Bose–Bose mixture on the zigzag chain at filling 1/2 + 1/2

Each site of the infinite zigzag chain (short bonds join i to i + 1, and long bonds i to i + 2) holds any number of bosons a and b, with n = n_a + n_b. A site has 2 short bonds and 2 long bonds.
H = −Σ_short K_ij − ¼ Σ_long K_ij + Σ u_i, with K_ij = a_i†a_j + ½b_i†b_j + h.c. and u = 15n_a(n_a − 1) + 15n_b(n_b − 1) − 15n_a n_b.
Bound e, the lowest energy per site at mean density ⟨n_a⟩ = 1/2 and ⟨n_b⟩ = 1/2.

Bounds and percentage ranges are rounded outwards (lower ends down, upper ends up). Gaps and other percentages come from the printed numbers.

Anderson's bound writes H as a sum of overlapping cluster Hamiltonians h, each at least its lowest level. A chemical potential handles the density: replacing u by v = u + 7.6n shifts e by 7.6. Each h conserves N = Σ n, so small N can be diagonalized (levels at or near the minimum are rounded down, to certified floors). For the tail of large N, h is bounded by a sum of one-site floors, since K_ij ≤ κ_i + κ_j with κ = n_a + ½n_b, and minimizing over the composition gives u ≥ (15/4)n² − 15n. Of the coefficients of n_a and n_b, the lower is used for n.
A short bond has h = −K₁₂ + 0.4(v₁ + v₂). On |a, b⟩, |ab, 0⟩ (symmetrized) it is [6.08, −3/2; −3/2, 0.08]. For N = 0…5 the lowest levels, with their (N_a, N_b), are 0, 2.04 (1, 0), −0.2742 (1, 1), 2.015 (1, 2), −0.249 (2, 2), 6.983 (3, 2). For whole n the floor is 1.5n² − 3.96n ≥ 5n − 13.38 on each end, so h ≥ 5N − 26.76, which is at least 3.24 from N = 6 on.
A long bond has 1/4 times the h of a short bond.
So e ≥ −7.6 − 0.2742 − 0.0686 ≥ −7.943.

Trial states bound e from above. The best Gutzwiller product of one-site states that was found without phase separation has probabilities P(0), P(1), … ≈ 0.500, <0.001, 0.500, <0.001, … with |⟨a⟩| = 0 and |⟨b⟩| = 0. From its unrounded amplitudes, on-site energy −7.5 and hopping 0 give, allowing 0.001 for rounding errors, e ≤ −7.499. Products of clusters of 2 sites, holding 1/2 of the short bonds, give −7.574. Matrix-product states of bond dimension 2, 4, 8 and 12 give −7.567, −7.633, −7.634 and −7.641. Gathering everything into a matrix-product state of density 3/2, with the rest empty, gives 2/3 × (−11.4225), or e ≤ −7.615.

In the table, a cluster's bonds first have equal weights within a class, each with its share of its ends. Then each u, n_a, n_b and bond gets its own weight. The chemical potential is optimized for every entry. Sectors up to the listed N are certified one by one, on symmetric states, which hold the lowest level by Perron–Frobenius. Gaps from the reweighted bounds to −7.641 are relative to T = 0.295, the size of the hopping energy in the matrix-product state.
clusters | sites | N ≤ | states in the largest sector | e ≥ (equal) | e ≥ (reweighted) | gap | seconds
bonds | 2, 2 | 18 | 50 | −7.943 | −7.943 | 102% | 1
pairs of adjacent bonds of one class | 3, 3 | 10 | 225 | −7.771 | −7.740 | 34% | 2
triangles | 3 | 10 | 225 | −7.735 | −7.730 | 30% | 0.9
two triangles on one bond | 4 | 15 | 9900 | −7.698 | −7.677 | 12% | 22

Once averaged over the lattice's symmetries, a state has the same ⟨n⟩, ⟨u⟩ and ⟨K⟩ throughout each class, and reweighting exploits that. The optimum of the equally weighted two triangles on one bond has these uncertified averages:
part | averages | its best share of the class's u or K
α: 2 sites of degree 2 | ⟨n⟩ = 1.00, ⟨u⟩ = −7.331 | 0.09
β: 2 sites of degree 3 | ⟨n⟩ = 1.00, ⟨u⟩ = −7.260 | 0.91
2 short bonds α–β | ⟨K⟩ = 0.39 | 0.51
2 long bonds α–β | ⟨K⟩ = 0.20 | 1.00
1 short bond β–β | ⟨K⟩ = 0.30 | 0.49
After reweighting, ⟨u⟩ = −7.298 on sites, ⟨K⟩ = 0.32 on short bonds and ⟨K⟩ = 0.23 on long bonds. Leaving the weights of n, of u or of the bonds unoptimized gives −7.695, −7.695 or −7.690. With all weights free, also making equivalent sites agree on every P(n) up to n = 4 gives −7.674. At the reweighted optimum (−7.677) the 4-site cluster has N = 4, and P(n) ≈ 0.488, 0.024, 0.487, 0.001, <0.001, … on a site of degree 3, against 0.492, 0.017, 0.490, 0.001, <0.001, … in the matrix-product state. Thus −7.674 ≤ e ≤ −7.641, and the Gutzwiller bound is too high by 48% to 60% of T.

With the hopping scaled by s, using reweighted triangles:
s | e ≥ | Gutzwiller e ≤
1/4 | −7.514 | −7.499
1/2 | −7.555 | −7.499
3/4 | −7.626 | −7.499
5/4 | −7.867 | −7.499
3/2 | −8.036 | −7.499
2 | −8.463 | −7.568
As e is concave in s, the true hopping energy at s = 1 is at least (−8.036 + 7.641)/0.5 = −0.79 and at most (−7.641 + 7.555)/0.5 = −0.172.